39 particles with the Coulomb repulsion 1/r in a periodic 2D cell

39 identical classical particles lie in a periodic cell of area 39, which is a rhombus with cos γ = 1/4. They and their images interact by v(r) = 1/r, in a uniform neutralizing background. Enclose e₀, the least value of the energy per particle e.

Bounds, including those on the frustration, are rounded outwards (lower ones down, upper ones up) after allowing for numerical error, which can move even a round value. Gaps come from the printed bounds.

The edges are 6.347, 6.347, and the wave exp(2πik·x) with indices (n₁ n₂) has k² = q/75.523, where q = 2n₁² + 2n₂² − n₁n₂. Take Ewald's split v = s + w with s = erfc(√π r)/r, and let a hat denote the Fourier transform. Then e = b + ½ Σ s(r) + ½ Σ m ŵ(k). The first sum is over a particle's partners and images, averaged over particles, and the second over k ≠ 0, with m = |Σ exp(2πik·x)|²/1521. The constant is b = [−ŝ(0) − w(0)]/2 = −2. Both sums are nonnegative, so e₀ ≥ −2.0001.

A Bravais lattice fits if its reciprocal basis has integer indices with determinant ±39. The best found are:
basis | q | first three r (partners) | ½ Σ s | ½ Σ m ŵ | e, at most
(6 3) (1 7) | 72, 93 | 0.976 (2), 1.11 (2), 1.162 (2) | 0.02270 | 0.02270 | −1.95460
(3 6) (5 −3) | 72, 83 | 0.976 (2), 1.048 (2), 1.271 (2) | 0.02412 | 0.02412 | −1.95176
(1 6) (7 3) | 68, 95 | 0.949 (2), 1.122 (2), 1.196 (2) | 0.02501 | 0.02501 | −1.94998
(6 3) (1 −6) | 72, 80 | 0.976 (2), 1.029 (2), 1.347 (2) | 0.025015 | 0.025015 | −1.94997
The best of 304 numerical descents is lower by 0.00199. A particle's nearest partners average 0.15 at 0.93–0.94, 0.1 at 0.96, 4.92 at 0.99–1.13, 0.21 at 1.16, 0.1 at 1.18 and 0.1 at 1.21, and its verified energy gives e₀ ≤ −1.95659.

Following Delsarte and Yudin, move a function g(x) = Σ g_k cos(2πk·x)/39 from the first sum to the second. Both stay nonnegative if g lies below s summed over images and g_k ≥ −ŵ(k), and the bound rises by [g₀ − g(0)]/2. Linear programs find g, and Taylor bounds on boxes prove the inequality. Gaps are relative to the 0.0434 between b and the upper bound. Unused waves have g_k = 0, so their ½ Σ m ŵ is dropped, which is listed for the best trial on the same scale. The relaxed (dual) optimum can give an unused wave an impossible m ≤ −0.002, and the first with k² < 5.5 is named.
q up to | waves | lower bound | gap | dropped | violated | seconds
23 | 40 | −1.9960 | 91% | 50% | m(3 3) = −0.60 | 0.2
50 | 86 | −1.9839 | 63% | 48% | m(5 3) = −0.34 | 0.3
83 | 138 | −1.9775 | 48% | 12% | m(7 4) = −0.072 | 0.6
167 | 272 | −1.96039 | 8.8% | under 0.1% | m(8 −3) = −0.025 | 0.97
248 | 412 | −1.95993 | 7.7% | under 0.1% | m(11 −1) = −0.15 | 1.5
380 | 626 | −1.95989 | 7.6% | under 0.1% | m(14 0) = −0.12 | 1.8
So −1.95989 ≤ e₀ ≤ −1.95659.

Some waves of the best certificate, with m averaged over those related by symmetry (uncertified; 0 means zero within the solvers' tolerance):
indices | number | q | k | ŵ | ŵ + g_k | m, relaxed | m, trial
(1 0) | 4 | 2 | 0.163 | 4.20 | 4.23 | 0 | 1×10⁻⁶
(1 1) | 2 | 3 | 0.199 | 3.10 | 3.13 | 0 | 5×10⁻⁸
(1 −1) | 2 | 5 | 0.257 | 2.02 | 2.04 | 0 | 3×10⁻⁵
(3 −2) | 4 | 32 | 0.651 | 0.158 | 0.135 | 0 | 0.0010
(5 −2) | 4 | 68 | 0.949 | 0.0183 | 0.0036 | 0 | 0.00045
(6 1) | 4 | 68 | 0.949 | 0.0183 | 0.0032 | 0 | 0.00043
(6 2) | 4 | 68 | 0.949 | 0.0183 | 0.0031 | 0 | 0.011
(6 0) | 4 | 72 | 0.976 | 0.0147 | 0.0013 | 0 | 0.00062
(6 3) | 4 | 72 | 0.976 | 0.0147 | 0.0013 | 0 | 0.040
(5 5) | 2 | 75 | 0.997 | 0.0125 | 0.00098 | 0 | 0.028
(4 −4) | 2 | 80 | 1.029 | 0.00960 | 0 | 0.035 | 0.0052
(6 −1) | 4 | 80 | 1.029 | 0.00960 | 0 | 0.10 | 5×10⁻⁵
(6 4) | 4 | 80 | 1.029 | 0.00960 | 0 | 0.25 | 0.30
(5 −3) | 4 | 83 | 1.048 | 0.00820 | 0 | 0.26 | 0.49
(6 −2) | 4 | 92 | 1.104 | 0.00513 | 0 | 0.20 | 0.0027
(6 5) | 4 | 92 | 1.104 | 0.00513 | 0 | 0.18 | 0.036
(7 2) | 4 | 92 | 1.104 | 0.00513 | 0 | 0.10 | 0.064
(7 1) | 4 | 93 | 1.110 | 0.00487 | 0 | 0.33 | 0.30
(7 3) | 4 | 95 | 1.122 | 0.00440 | 0 | 0.047 | 0.039
(7 0) | 4 | 98 | 1.139 | 0.00377 | 0 | 0.031 | 0.0010
(5 −4) | 4 | 102 | 1.162 | 0.00308 | 0.00033 | 0 | 0.0002
Over all waves, and from unrounded values, the trial's ½ Σ (ŵ + g_k) m is 52% of the gap, with 8% from (3 −2), and its pairs' s − g is the rest.

The infinite triangular crystal has e = −1.960516. This cell provably frustrates it, by between 0.00062 and 0.0040 per particle.